# What squares of pair operators can't prove: 6 electrons in 5 orbitals of 2-azetidinone

2-azetidinone (C₃H₅NO, SMILES O=C1CCN1, with its heavy atoms numbered from the left). Its heavy atoms lie in the xy plane. Bond lengths in Å: O–C2 1.20; C2–C3 1.53. We keep 6 electrons in 5 localized RHF/6-31G orbitals, and freeze the other 32. Filled in the mean field: 1 = πz(O–C2), 2 = p(O), 3 = σ(C2–C3). Empty: 4 = σ*(C2–C3), 5 = πz*(O–C2).

H = Σ h_pq E_pq + ½ Σ (pq|rs) (E_pq E_rs − δ_qr E_ps), where E_pq = a†_p↑ a_q↑ + a†_p↓ a_q↓. It is defined by these rounded integrals, in units of 5 millihartree, with h_pq = h_qp and (pq|rs) = (qp|rs) = (rs|pq). Any others are zero.
h11 = −588, h22 = −592, h33 = −543, h44 = −364, h55 = −462, h15 = −45, h23 = 26, h24 = −22, h34 = −57
(11|11) = 121, (11|22) = 119, (11|33) = 67, (11|44) = 70, (11|55) = 98, (22|22) = 145, (22|33) = 60, (22|44) = 64, (22|55) = 90, (33|33) = 138, (33|44) = 125, (33|55) = 88, (44|44) = 122, (44|55) = 88, (55|55) = 107
(12|12) = 6, (13|13) = 2, (14|14) = 2, (15|15) = 27, (23|23) = 1, (24|24) = 5, (25|25) = 2, (34|34) = 31, (35|35) = 6, (45|45) = 5
(11|15) = 22, (11|23) = −4, (11|24) = 10, (11|34) = 15, (22|15) = 29, (22|23) = −4, (22|24) = 16, (22|34) = 12, (33|15) = −17, (33|23) = 1, (33|24) = −9, (33|34) = 5, (44|15) = −15, (44|23) = 1, (44|24) = −8, (44|34) = 3, (55|15) = −4, (55|23) = −3, (55|24) = 2, (55|34) = 21
(12|14) = 1, (12|25) = 3, (12|45) = 1, (13|14) = 2, (13|35) = −3, (13|45) = −3, (14|25) = 1, (14|35) = −3, (14|45) = −2, (15|24) = 9, (15|34) = −6, (23|34) = −5, (24|34) = 2, (35|45) = 5

Proved bounds are rounded outwards, and gaps and percentages come from the printed numbers. Means, estimates and other approximate numbers below are rounded one at a time, so a list of them can miss its exact total in the last digit, and one that shows as zero may just be small.

A lower bound L on the lowest energy E of 6 electrons is proved by writing H − L as a sum of squares |A|² = A†A, plus terms that vanish for 6 electrons. Suppose that each A is a linear combination of annihilators and products of two annihilators, or is the adjoint of one. These are the D and Q conditions on the two-electron density matrix. How high can L be? It can't exceed the mean of H under any linear rule for taking means that gives 1 the mean 1, those vanishing terms the mean 0, and each such square a nonnegative mean, even if no state has those means. The aim is to build such a rule by hand, with as low an energy as possible, and then to find a square of another type that rules it out.

## How pairs couple

The mean-field determinant Φ = |22200⟩ has the energy −2·588 − 2·592 − 2·543 + 121 + 145 + 138 + 4·119 + 4·67 + 4·60 − 2·6 − 2·2 − 2·1 = −2076. Let P_pp = a_p↓ a_p↑ and P_pq = a_q↓ a_p↑ + a_p↓ a_q↑ remove singlet pairs, and let R_pq = (√2 a_q↑ a_p↑, a_q↓ a_p↑ + a_q↑ a_p↓, √2 a_q↓ a_p↓) remove a triplet pair. Write P12 for P_pq with p = 1 and q = 2, and so on. Each of these operators with p ≠ q is √2 times a normalized one.

H moves a normalized pair from the filled orbitals i, j to the empty orbitals a, b with the amplitude (ia|jb) + (ib|ja) for a singlet and (ia|jb) − (ib|ja) for a triplet, except that each doubly occupied orbital brings a factor 1/√2. Where that factor occurs once, we use 0.7, which keeps the numbers rational and just shrinks that excitation by 1%.

| singlet from | to 44 | to 45 | to 55 |
| --- | --- | --- | --- |
| 11 | 2 | 0 | 27 |
| 12 | 0 | 10 | 0 |
| 13 | 0 | −9 | 0 |
| 22 | 5 | 0 | 2 |
| 23 | 2.8 | 0 | 0 |
| 33 | 31 | 0 | 6 |

| triplet from | to 45 |
| --- | --- |
| 12 | −8 |
| 13 | 3 |
| 23 | 0 |

## A density matrix that no state has

In a real state, each excitation with the amplitude t has to be paid for with a probability t² of being excited. But pair operators can't tell whether several excitations share the same probability. Choose some filled orbitals and as many empty ones, and let Ω be Φ with all the electrons of the first moved into the second. Match the pairs in the first set one-to-one with those in the second, singlets with singlets and triplets with triplets, and let χ be the sum of those pair excitations of Φ, each with the sign that lowers the energy. Then take means with
ρ = (|Φ⟩⟨Φ| + t |χ⟩⟨Φ| + t |Φ⟩⟨χ| + t² |Ω⟩⟨Ω|)/(1 + t²).
With two or more orbitals in each set, this isn't a positive operator. But if A removes two electrons, with the vectors of coefficients x on the chosen filled pairs and y on the chosen empty ones, then |AΦ| ≥ |x|, |AΩ| ≥ |y| and |⟨Aχ|AΦ⟩| ≤ |x||y|. So the mean of |A|² is at least (|x| − t|y|)²/(1 + t²) ≥ 0. The same holds if A adds two, with x and y exchanged, and operators that add or remove one electron don't see χ at all. With v = −⟨χ|H|Φ⟩, which is the sum of the sizes of the matched amplitudes with each triplet counted three times, and Δ for the energy of Ω above Φ, the mean of H lies (2tv − t²Δ)/(1 + t²) below that in Φ. The best t makes this √(Δ²/4 + v²) − Δ/2. Of the choices that empty just one orbital, the table has only the main ones.

| emptied | filled | v for the best matching | Δ | lowering |
| --- | --- | --- | --- | --- |
| 1 | 5 | 27 | 206 | 3.48 |
| 3 | 4 | 31 | 362 | 2.64 |
| 12 | 45 | 27 + 10 + 5 + 3·8 = 66 | 825 | 5.25 |
| 13 | 45 | 27 + 9 + 31 + 3·3 = 76 | 558 | 10.17 |
| 23 | 45 | 2 + 31 = 33 | 554 | 1.96 |

The best choice has Ω = |02022⟩ and
χ = (−P55†P11 + 0.5 P45†P13 − P44†P33 − 0.5 R45†·R13) Φ.
The best t is the unrounded lowering divided by v, so take t = 0.13. The mean of H is then −2076 − 10.3298/1.0169 ≤ −2086.15, and no proof from these squares can give a higher L.

For comparison, diagonalizing gives E ≈ −2083.82, and solving the semidefinite program shows that the best such proof gives L ≈ −2092.36 (both computed, not proved). So the true correlation energy is about 7.82, these squares allow 16.36, and ρ accounts for 27% of the difference.

## Looking for a square that it makes negative

The flaw in ρ is that one rare event, Ω, supports many excitations at once. An operator that undoes one electron's excitation can see that, because it meets every pair excitation that this electron is part of. So try squares of A + Σ c B, where A is E_ia, or the spin vector S_ia = ½ a_i† σ a_a with σ the Pauli matrices, and each B is an excitation E_bj or S_bj. Here i and j are among the orbitals that Ω empties, and a and b among those that it fills. Leaving out the factor 1/(1 + t²), the mean of |E_ia|² is 2t², from Ω, that of |E_bj|² is 2, from Φ, and that of E_ia†E_bj is t m, where m = ⟨χ|E_ai E_bj|Φ⟩. Different B have no cross terms. The best coefficients are therefore c = −t m/2, and leave (2 − Σ m²/2) t². For spin vectors, with m = ⟨χ|S_ai·S_bj|Φ⟩, each 2 becomes 1.5.

| A | m | lowest mean, divided by t² |
| --- | --- | --- |
| E15 | −2 with E51, 4 with E43 | −8.00 |
| E34 | 4 with E51, −2 with E43 | −8.00 |

The lowest mean is exactly zero for the other choices of A, which are E14, E35, S14, S15, S34 and S35.

So ρ fails the G condition. Take the square |E15 + 0.13 E51 − 0.26 E43|². Its values in Φ, between Φ and χ, and in Ω are 0.169, −1.3 and 2, so its mean is
(0.169 − 2.6 t + 2 t²)/(1 + t²) ≈ −0.13.
A square can't have a negative mean in any state, so no state, pure or mixed, has the one- and two-electron density matrices of ρ.

## What such squares add to the proof

A square can raise L only if it is negative under every rule that reaches L, and it stays useful in a tight proof only if it is nearly zero in the true ground state. These can pull apart, so beside each of the most negative ones, up to five in all, try the same operators with the coefficients that make it smallest in the ground state. The last column is the rise in the best L when that one square is allowed too (computed, not proved).

| operator to square | mean with ρ | mean in the ground state | rise in L |
| --- | --- | --- | --- |
| E15 + 0.13 E51 − 0.26 E43 | −0.133 | 0.125 | 0.00 |
| E15 + 0.13 E51 − 0.02 E43 | −0.020 | 0.012 | 0.29 |
| E34 − 0.26 E51 + 0.13 E43 | −0.133 | 0.116 | 0.04 |
| E34 − 0.02 E51 + 0.09 E43 | −0.017 | 0.000 | 1.55 |

## Result

It is proved that squares of pair operators alone can't give a bound above −2086.15 for this Hamiltonian, which is about 12 millihartree below the computed E. With all the squares in the last table they would give about −2090.61, and with every square of a one-electron operator (the full G condition) about −2084.28.

# The same method for 6 electrons in 5 orbitals of 2-azetidinone with its C2–C3 bond stretched to 2.10 Å

2-azetidinone (C₃H₅NO, SMILES O=C1CCN1, with its heavy atoms numbered from the left), with its C2–C3 bond stretched from 1.53 to 2.10 Å. Its heavy atoms lie in the xy plane. Bond lengths in Å: O–C2 1.18; C2–N 1.32. We keep 6 electrons in 5 localized RHF/6-31G orbitals, and freeze the other 32. Filled in the mean field: 1 = πz(O–C2), 2 = p(O), 3 = σ(C2–C3). Empty: 4 = σ*(C2–C3), 5 = πz*(O–C2–N).

H = Σ h_pq E_pq + ½ Σ (pq|rs) (E_pq E_rs − δ_qr E_ps), where E_pq = a†_p↑ a_q↑ + a†_p↓ a_q↓. It is defined by these rounded integrals, in units of 5 millihartree, with h_pq = h_qp and (pq|rs) = (qp|rs) = (rs|pq). Any others are zero.
h11 = −580, h22 = −579, h33 = −420, h44 = −378, h55 = −434, h15 = −50, h23 = 40, h24 = −43, h34 = −69
(11|11) = 126, (11|22) = 118, (11|33) = 58, (11|44) = 69, (11|55) = 97, (22|22) = 136, (22|33) = 56, (22|44) = 69, (22|55) = 88, (33|33) = 102, (33|44) = 96, (33|55) = 74, (44|44) = 99, (44|55) = 81, (55|55) = 106
(12|12) = 6, (13|13) = 1, (14|14) = 2, (15|15) = 26, (23|23) = 3, (24|24) = 13, (25|25) = 2, (34|34) = 30, (35|35) = 4, (45|45) = 4
(11|15) = 23, (11|23) = −6, (11|24) = 18, (11|34) = 18, (22|15) = 26, (22|23) = −6, (22|24) = 25, (22|34) = 15, (33|15) = −12, (33|23) = −1, (33|24) = −12, (33|34) = 4, (44|15) = −8, (44|23) = −2, (44|24) = −8, (44|34) = 6, (55|15) = −5, (55|23) = −8, (55|24) = 3, (55|34) = 25
(12|14) = 1, (12|25) = 3, (12|35) = 1, (12|45) = 2, (13|14) = 1, (13|35) = −2, (13|45) = −2, (14|25) = 1, (14|35) = −2, (14|45) = −2, (15|23) = 2, (15|24) = 14, (15|34) = −6, (23|34) = −9, (24|34) = 2, (25|35) = −1, (35|45) = 4

A lower bound L on the lowest energy E of 6 electrons is proved by writing H − L as a sum of squares |A|² = A†A, plus terms that vanish for 6 electrons. Suppose that each A is a linear combination of annihilators and products of two annihilators, or is the adjoint of one.

## How pairs couple

The mean-field determinant Φ = |22200⟩ has the energy −2·580 − 2·579 − 2·420 + 126 + 136 + 102 + 4·118 + 4·58 + 4·56 − 2·6 − 2·1 − 2·3 = −1886.

| singlet from | to 44 | to 45 | to 55 |
| --- | --- | --- | --- |
| 11 | 2 | 0 | 26 |
| 12 | 0 | 15 | 0 |
| 13 | 0 | −8 | 0 |
| 22 | 13 | 0 | 2 |
| 23 | 2.8 | 0 | −1.4 |
| 33 | 30 | 0 | 4 |

| triplet from | to 45 |
| --- | --- |
| 12 | −13 |
| 13 | 4 |
| 23 | 0 |

## A density matrix that no state has

Of the choices that empty just one orbital, the table has only the main ones.

| emptied | filled | v for the best matching | Δ | lowering |
| --- | --- | --- | --- | --- |
| 1 | 5 | 26 | 218 | 3.06 |
| 3 | 4 | 30 | 155 | 5.60 |
| 12 | 45 | 26 + 15 + 13 + 3·13 = 93 | 657 | 12.91 |
| 13 | 45 | 26 + 8 + 30 + 3·4 = 76 | 359 | 15.43 |
| 23 | 45 | 2 + 30 = 32 | 357 | 2.85 |

The best choice has Ω = |02022⟩ and
χ = (−P55†P11 + 0.5 P45†P13 − P44†P33 − 0.5 R45†·R13) Φ.
The best t is the unrounded lowering divided by v, so take t = 0.2. The mean of H is then −1886 − 16.04/1.04 ≤ −1901.42, and no proof from these squares can give a higher L.

For comparison, diagonalizing gives E ≈ −1899.02, and solving the semidefinite program shows that the best such proof gives L ≈ −1914.58 (both computed, not proved). So the true correlation energy is about 13.02, these squares allow 28.58, and ρ accounts for 15% of the difference.

## Looking for a square that it makes negative

| A | m | lowest mean, divided by t² |
| --- | --- | --- |
| E15 | −2 with E51, 4 with E43 | −8.00 |
| E34 | 4 with E51, −2 with E43 | −8.00 |

The lowest mean is exactly zero for the other choices of A, which are E14, E35, S14, S15, S34 and S35.

So ρ fails the G condition. Take the square |E15 + 0.2 E51 − 0.4 E43|². Its values in Φ, between Φ and χ, and in Ω are 0.4, −2 and 2, so its mean is
(0.4 − 4 t + 2 t²)/(1 + t²) ≈ −0.31.
A square can't have a negative mean in any state, so no state, pure or mixed, has the one- and two-electron density matrices of ρ.

## What such squares add to the proof

The last column is the rise in the best L when that one square is allowed too (computed, not proved).

| operator to square | mean with ρ | mean in the ground state | rise in L |
| --- | --- | --- | --- |
| E15 + 0.2 E51 − 0.4 E43 | −0.308 | 0.303 | 0.00 |
| E15 + 0.11 E51 − 0.03 E43 | −0.029 | 0.028 | 0.00 |
| E34 − 0.4 E51 + 0.2 E43 | −0.308 | 0.275 | 0.08 |
| E34 − 0.03 E51 + 0.19 E43 | −0.044 | 0.005 | 1.94 |

## Result

It is proved that squares of pair operators alone can't give a bound above −1901.42 for this Hamiltonian, which is about 12 millihartree below the computed E. With all the squares in the last table they would give about −1912.63, and with every square of a one-electron operator (the full G condition) about −1899.44.

# The same method for 6 electrons in 5 orbitals of methyl hypochlorite with its O–Cl bond stretched to 1.95 Å

Methyl hypochlorite (CH₃ClO, SMILES COCl), with its O–Cl bond stretched from 1.71 to 1.95 Å. Bond lengths in Å: C–O 1.40. We keep 6 electrons in 5 localized RHF/6-31G* orbitals, and freeze the other 28. Filled in the mean field: 1 = σ(C–O), 2 = σ(O–Cl), 3 = p(O). Empty: 4 = σ*(O–Cl), 5 = σ*(C–O).

H = Σ h_pq E_pq + ½ Σ (pq|rs) (E_pq E_rs − δ_qr E_ps), where E_pq = a†_p↑ a_q↑ + a†_p↓ a_q↓. It is defined by these rounded integrals, in units of 5 millihartree, with h_pq = h_qp and (pq|rs) = (qp|rs) = (rs|pq). Any others are zero.
h11 = −812, h22 = −618, h33 = −720, h44 = −549, h55 = −506, h12 = −24, h14 = −10, h15 = 123, h24 = −163, h25 = −2, h45 = −3
(11|11) = 171, (11|22) = 94, (11|33) = 133, (11|44) = 97, (11|55) = 138, (22|22) = 111, (22|33) = 101, (22|44) = 104, (22|55) = 79, (33|33) = 157, (33|44) = 105, (33|55) = 109, (44|44) = 106, (44|55) = 81, (55|55) = 130
(12|12) = 6, (13|13) = 13, (14|14) = 6, (15|15) = 34, (23|23) = 5, (24|24) = 36, (25|25) = 3, (34|34) = 5, (35|35) = 5, (45|45) = 4
(11|12) = −1, (11|14) = 1, (11|15) = −23, (11|24) = 38, (11|25) = −3, (11|45) = 3, (22|12) = 6, (22|14) = 4, (22|15) = −20, (22|24) = 12, (22|25) = 1, (22|45) = 1, (33|12) = 2, (33|14) = 1, (33|15) = −35, (33|24) = 42, (33|25) = 2, (33|45) = 5, (44|12) = 4, (44|14) = 3, (44|15) = −23, (44|24) = 16, (44|25) = 2, (44|45) = 2, (55|12) = −3, (55|14) = −1, (55|15) = −4, (55|24) = 29, (55|25) = −3, (55|45) = 3
(12|14) = 6, (12|15) = −3, (12|24) = 1, (12|25) = −2, (12|45) = −4, (13|23) = 2, (13|34) = 1, (13|35) = −6, (14|15) = −1, (14|24) = 1, (14|25) = −3, (14|45) = −4, (15|24) = −15, (15|25) = −3, (15|45) = −2, (23|34) = 4, (23|35) = −1, (24|45) = 2, (25|45) = 3

A lower bound L on the lowest energy E of 6 electrons is proved by writing H − L as a sum of squares |A|² = A†A, plus terms that vanish for 6 electrons. Suppose that each A is a linear combination of annihilators and products of two annihilators, or is the adjoint of one.

## How pairs couple

The mean-field determinant Φ = |22200⟩ has the energy −2·812 − 2·618 − 2·720 + 171 + 111 + 157 + 4·94 + 4·133 + 4·101 − 2·6 − 2·13 − 2·5 = −2597.

| singlet from | to 44 | to 45 | to 55 |
| --- | --- | --- | --- |
| 11 | 6 | −1.4 | 34 |
| 12 | 1.4 | −18 | −4.2 |
| 13 | 0 | 0 | 0 |
| 22 | 36 | 0 | 3 |
| 23 | 0 | 0 | 0 |
| 33 | 5 | 0 | 5 |

| triplet from | to 45 |
| --- | --- |
| 12 | 12 |
| 13 | 0 |
| 23 | 0 |

## A density matrix that no state has

Of the choices that empty just one orbital, the table has only the main ones.

| emptied | filled | v for the best matching | Δ | lowering |
| --- | --- | --- | --- | --- |
| 1 | 5 | 34 | 437 | 2.63 |
| 2 | 4 | 36 | 161 | 7.68 |
| 12 | 45 | 34 + 18 + 36 + 3·12 = 124 | 592 | 24.92 |
| 13 | 45 | 34 + 5 = 39 | 568 | 2.67 |
| 23 | 45 | 36 + 5 = 41 | 446 | 3.74 |

The best choice has Ω = |00222⟩ and
χ = (−P55†P11 + 0.5 P45†P12 − P44†P22 − 0.5 R45†·R12) Φ.
The best t is the unrounded lowering divided by v, so take t = 0.2. The mean of H is then −2597 − 25.92/1.04 ≤ −2621.92, and no proof from these squares can give a higher L.

For comparison, diagonalizing gives E ≈ −2609.20, and solving the semidefinite program shows that the best such proof gives L ≈ −2623.46 (both computed, not proved). So the true correlation energy is about 12.20, these squares allow 26.46, and ρ accounts for 89% of the difference.

## Looking for a square that it makes negative

| A | m | lowest mean, divided by t² |
| --- | --- | --- |
| E15 | −2 with E51, 4 with E42 | −8.00 |
| E24 | 4 with E51, −2 with E42 | −8.00 |

The lowest mean is exactly zero for the other choices of A, which are E14, E25, S14, S15, S24 and S25.

So ρ fails the G condition. Take the square |E15 + 0.2 E51 − 0.4 E42|². Its values in Φ, between Φ and χ, and in Ω are 0.4, −2 and 2, so its mean is
(0.4 − 4 t + 2 t²)/(1 + t²) ≈ −0.31.
A square can't have a negative mean in any state, so no state, pure or mixed, has the one- and two-electron density matrices of ρ.

## What such squares add to the proof

The last column is the rise in the best L when that one square is allowed too (computed, not proved).

| operator to square | mean with ρ | mean in the ground state | rise in L |
| --- | --- | --- | --- |
| E15 + 0.2 E51 − 0.4 E42 | −0.308 | 0.262 | 2.54 |
| E15 + 0.08 E51 − 0.06 E42 | −0.058 | 0.002 | 2.68 |
| E24 − 0.4 E51 + 0.2 E42 | −0.308 | 0.244 | 2.55 |
| E24 − 0.05 E51 + 0.21 E42 | −0.072 | 0.003 | 2.36 |

## Result

It is proved that squares of pair operators alone can't give a bound above −2621.92 for this Hamiltonian, which is about 64 millihartree below the computed E. With all the squares in the last table they would give about −2617.56, and with every square of a one-electron operator (the full G condition) about −2609.65.